How much do the electrons of Cm⁶¹⁺ repel?

Cm⁶¹⁺ (bromine-like curium) has 35 electrons and a fixed nucleus, with H = Σᵢ(−½∇ᵢ² − 96/rᵢ) + W (continuum, nonrelativistic, atomic units), where W sums 1/rᵢⱼ over 595 pairs. Bound ⟨W⟩ and ⟨Σ1/rᵢ⟩ in an exact ground state, of energy E.

Bounds are rounded outwards (lower ones down, upper ones up). The gap and percentages come from the printed numbers.

The Hartree–Fock determinant [Ar] 3d¹⁰ 4s² 4p⁵ ²P° gives E ≤ −25323. So for any number t, a lower bound L on H + tW gives, in the ground state, t⟨W⟩ ≥ L − E ≥ L + 25323. Smearing the 35 electrons to Gaussians of width s lowers their repulsion, and their difference from a screening charge (charges q shaped like exp(−r²/a²)) has a positive Coulomb energy. Dropping that square gives Onsager's inequality W ≥ Σᵢu(rᵢ) − D, with u(r) = maxₛ[Σq erf(r/√(a² + s²))/r − 1/(√(2π)s)] and D = ΣΣqq′/√(π(a² + a′²)). That leaves independent electrons, whose lowest levels we add up. At t = 0, (q, a) = (1.6, 0.015), (5.7, 0.041), (17.3, 0.11), (10.3, 0.25) gives D ≤ 4175.77 (the unrounded sum of self-energies near 68.1, 316, 1085, 169 and cross terms near 236, 281, 74.2, 948, 261, 736). At a few radii, with one term for each Gaussian and the smeared electron's self-energy last, adding the terms as rounded:

r | best s | u(r) | screened charge 96 − ru
0.01 | 0.011 | 88 + 149 + 176 + 46 − 36 = 423 | 91.8
0.02 | 0.014 | 67 + 139 + 174 + 46 − 28 = 398 | 88.0
0.05 | 0.022 | 31.7 + 99.3 + 163.1 + 45.7 − 18.1 = 321.7 | 79.9
0.1 | 0.037 | 16.0 + 56.4 + 134.4 + 43.7 − 10.8 = 239.7 | 72.0
0.2 | 0.069 | 8.0 + 28.5 + 84.0 + 37.3 − 5.8 = 152.0 | 65.6
0.5 | 0.20 | 3.20 + 11.39 + 34.53 + 20.04 − 1.99 = 67.17 | 62.4

Lower bounds on the filled levels of −½∇² − 96/r + u are 1s² −4200.21, 2s² −851.30, 2p⁶ −831.39, 3s² −311.89, 3p⁶ −302.30, 3d¹⁰ −284.44, 4s² −156.43, 4p⁵ −151.98, so E ≥ −21446.10 − 4175.77 ≥ −25622. That gap, 299 or 1.2% of the upper bound's size, gets divided by t, so t can't be small, while a large t distorts the atom.

The ground state's kinetic energy is |E| (virial theorem), so rescaling it gives the sharper 2|E| − t⟨W⟩ ≤ 2√(|E||L|). As |E| − √(|E||L|) grows with |E| here, 25323 may stand for |E|. The table shows both versions.

t | L | ⟨W⟩, plain | ⟨W⟩, rescaled
−1 | −29664 | ≤ 4341 | ≤ 4170
−0.95 | −29450 | ≤ 4345 | ≤ 4181
−0.7 | −28394 | ≤ 4388 | ≤ 4262
−0.5 | −27574 | ≤ 4502 | ≤ 4407
−0.2 | −26386 | ≤ 5315 | ≤ 5261
0.2 | −24881 | ≥ 2210 | ≥ 2219
0.5 | −23813 | ≥ 3020 | ≥ 3066
0.7 | −23130 | ≥ 3132 | ≥ 3203
1 | −22152 | ≥ 3171 | ≥ 3277
1.5 | −20648 | ≥ 3116 | ≥ 3275
2 | −19330 | ≥ 2996 | ≥ 3198

At t = −1, the repulsion is gone, and L = −96²(2/2 + 8/8 + 18/18 + 7/32). Hence ⟨W⟩ ≤ 2(25323 − √(25323 × 29664))/(−1) ≤ 4170.

At t = 1, with u and D multiplied by 2, (q, a) = (1.8, 0.016), (5.9, 0.046), (16.9, 0.13), (10.3, 0.34) gives 2D ≤ 7017.14 (the unrounded sum of self-energies near 162, 604, 1753, 249 and cross terms near 492, 524, 123, 1632, 400, 1079) and, per electron, the lower bounds 1s² −3879.40, 2s² −615.32, 2p⁶ −581.27, 3s² −155.16, 3p⁶ −140.63, 3d¹⁰ −113.01, 4s² −57.12, 4p⁵ −51.74, so H + tW ≥ −15134.20 − 7017.14 ≥ −22152. Hence ⟨W⟩ ≥ 2(25323 − √(25323 × 22152))/1 ≥ 3277.

So 3277 ≤ ⟨W⟩ ≤ 4170, around the determinant's 4023. The width is 22% of that value and 3.0 times the energy gap, and rescaling removed 24% of the plain interval. The virial theorem also gives 96⟨Σ1/rᵢ⟩ = ⟨W⟩ + 2|E|, so ⟨Σ1/rᵢ⟩ is between (3277 + 50646)/96 ≥ 561.6 and (4170 + 51244)/96 ≤ 577.3. The determinant has 2 × 95.44 + 2 × 22.73 + 6 × 22.76 + 2 × 9.19 + 6 × 9.14 + 10 × 9.06 + 2 × 4.72 + 5 × 4.67 ≈ 569.5, subshell by subshell. The ratio of repulsion to nuclear attraction, ⟨W⟩/(⟨W⟩ + 2|E|), lies between 0.060 and 0.077.